Testing a bound from the variance for a particle on the 4-sphere

(a) A particle on the unit 4-sphere has H = −∇² + V with V = 2 cos θ (ħ²/2m = 1), where θ is the angle from a pole. E₀ is its lowest energy. The ground state has no node, so work among functions of θ alone. Here ∇²ψ = ψ″ + 3ψ′ cot θ, with weight sin³θ. With c = cos θ ∈ [−1, 1], V = 2c. The state ψ = 1 − c/2 has mean energy η and variance σ². Let C = η − σ. Prove or refute the claim E₀ ≥ C.
(b) As in (a), with V = 4 cos θ (which becomes 4c).
(c) As in (a), with V = 16 cos θ (which becomes 16c).

Bounds are rounded outwards (lower ones down, upper ones up), and in the proof C is rounded towards E₀. Gaps and percentages come from the rounded numbers as printed.

(a) For ψ = 1 − c/2, Hψ = −c². Averaging over the normalized measure, ⟨cⁿ⁺²⟩/⟨cⁿ⟩ = (n + 1)/(n + 5) and odd moments vanish, so ⟨c²⟩ = 1/5 and ⟨c⁴⟩ = 3/35. Then
  ‖ψ‖² = ⟨c²/4 − c + 1⟩ = 1/20 + 1 = 21/20
  (ψ, Hψ) = ⟨c³/2 − c²⟩ = −1/5
  ‖Hψ‖² = ⟨c⁴⟩ = 3/35
so η = (−1/5)/(21/20) = −4/21 and σ² = (3/35)/(21/20) − (4/21)² = 20/441. So C = −4/21 − √(20/441) = −4/21 − 2√5/21 < −0.4034. Some point of the spectrum lies within σ of η, but it need not be the lowest.

For real W(θ), integrating ‖ψ′ + Wψ‖² by parts gives H = A†A + U, with A = d/dθ + W and U = V + div W − W², where div W = W′ + 3W cot θ. As A†A ≥ 0, E₀ ≥ inf U, and a number lies under U if the difference can be written with no negative term. With W = a sin θ, U = a²c² + (4a + 2)c − a², and inf U is largest near a = −0.475. For W = −(1/2) sin θ,
  div W = −2c and W² = 1/4 − c²/4
  U = c²/4 − 1/4
  U + 1/4 = c²/4 ≥ 0
so E₀ ≥ −1/4 = −0.25. That exceeds C, so the claim is true here. From above, E₀ ≤ η.

So −0.2500 ≤ E₀ ≤ −0.1904, a gap of 3.3% of the zero-point energy (1.81). Numerically (uncertified) E₀ ≈ −0.19490. On the same scale the lower bound misses it by 3.0%, and the upper by 0.25%. C ≈ −0.40344 lies below the numerical E₀ by 12% of that scale. The next level in this sector is near 4.04, against η ≈ −0.190.

(b) For ψ = 1 − c/2, (H + 1)ψ = −2c² + 3c/2 + 1. Averaging over the normalized measure, ⟨cⁿ⁺²⟩/⟨cⁿ⟩ = (n + 1)/(n + 5) and odd moments vanish, so ⟨c²⟩ = 1/5 and ⟨c⁴⟩ = 3/35. Then
  ‖ψ‖² = ⟨c²/4 − c + 1⟩ = 1/20 + 1 = 21/20
  (ψ, (H + 1)ψ) = ⟨c³ − 11c²/4 + c + 1⟩ = −11/20 + 1 = 9/20
  ‖(H + 1)ψ‖² = ⟨4c⁴ − 6c³ − 7c²/4 + 3c + 1⟩ = 12/35 − 7/20 + 1 = 139/140
so η = −1 + (9/20)/(21/20) = −4/7 and σ² = (139/140)/(21/20) − (3/7)² = 16/21. So C = −4/7 − √(16/21) = −4/7 − 4√21/21 < −1.44.

With W = a sin θ, U = a²c² + (4a + 4)c − a², and inf U is largest near a = −0.862. For W = −(4/5) sin θ,
  div W = −16c/5 and W² = 16/25 − 16c²/25
  U = 16c²/25 + 4c/5 − 16/25
  U + 9/10 = 16c²/25 + 4c/5 + 13/50 = (16/25)(c + 5/8)² + 1/100 ≥ 0
so E₀ ≥ −9/10 = −0.9. That exceeds C, so the claim is true here. From above, E₀ ≤ η.

So −0.90 ≤ E₀ ≤ −0.57, a gap of 10% of the zero-point energy (3.27). Numerically (uncertified) E₀ ≈ −0.730. On the same scale the lower bound misses it by 5.2%, and the upper by 4.9%. C ≈ −1.444 lies below the numerical E₀ by 22% of that scale. The next level in this sector is near 4.12, against η ≈ −0.571.

(c) For ψ = 1 − c/2, (H + 3)ψ = −8c² + 25c/2 + 3. Averaging over the normalized measure, ⟨cⁿ⁺²⟩/⟨cⁿ⟩ = (n + 1)/(n + 5) and odd moments vanish, so ⟨c²⟩ = 1/5 and ⟨c⁴⟩ = 3/35. Then
  ‖ψ‖² = ⟨c²/4 − c + 1⟩ = 1/20 + 1 = 21/20
  (ψ, (H + 3)ψ) = ⟨4c³ − 57c²/4 + 11c + 3⟩ = −57/20 + 3 = 3/20
  ‖(H + 3)ψ‖² = ⟨64c⁴ − 200c³ + 433c²/4 + 75c + 9⟩ = 192/35 + 433/20 + 9 = 5059/140
so η = −3 + (3/20)/(21/20) = −20/7 and σ² = (5059/140)/(21/20) − (1/7)² = 5056/147. So C = −20/7 − √(5056/147) = −20/7 − 8√237/21 < −8.72.

With W = a sin θ, U = a²c² + (4a + 16)c − a², and inf U is largest near a = −2.29. For W = −(7/3) sin θ,
  div W = −28c/3 and W² = 49/9 − 49c²/9
  U = 49c²/9 + 20c/3 − 49/9
  U + 15/2 = 49c²/9 + 20c/3 + 37/18 = (49/9)(c + 30/49)² + 13/882 ≥ 0
so E₀ ≥ −15/2 = −7.5. That exceeds C, so the claim is true here.

Upper bound. The mean energy of any trial state is at least E₀. Take ψ = 1 − 2c, so that ψ′ = 2 sin θ. Averaging over the normalized measure, ⟨cⁿ⁺²⟩/⟨cⁿ⟩ = (n + 1)/(n + 5) and odd moments vanish, so ⟨c²⟩ = 1/5. Then
  norm = ⟨4c² − 4c + 1⟩ = 4/5 + 1 = 9/5
  kinetic = ⟨−4c² + 4⟩ = −4/5 + 4 = 16/5
  potential = ⟨64c³ − 64c² + 16c⟩ = −64/5
and E₀ ≤ (16/5 − 64/5)/(9/5) = −16/3 < −5.33.

A more flexible state does better. Take ψ = 1 − 4c + 4c², so that ψ′ = (4 − 8c) sin θ. With ⟨c⁴⟩ = 3/35 as well,
  norm = ⟨16c⁴ − 32c³ + 24c² − 8c + 1⟩ = 48/35 + 24/5 + 1 = 251/35
  kinetic = ⟨−64c⁴ + 64c³ + 48c² − 64c + 16⟩ = −192/35 + 48/5 + 16 = 704/35
  potential = ⟨256c⁵ − 512c⁴ + 384c³ − 128c² + 16c⟩ = −1536/35 − 128/5 = −2432/35
and E₀ ≤ (704/35 − 2432/35)/(251/35) = −1728/251 < −6.88.

So −7.50 ≤ E₀ ≤ −6.88, a gap of 7.0% of the zero-point energy (8.83). Numerically (uncertified) E₀ ≈ −7.166. On the same scale the lower bound misses it by 3.8%, and the upper bounds −5.33 and −6.88 by 21% and 3.2%. C ≈ −8.722 lies below the numerical E₀ by 18% of that scale. The next level in this sector is near 2.54, against η ≈ −2.86.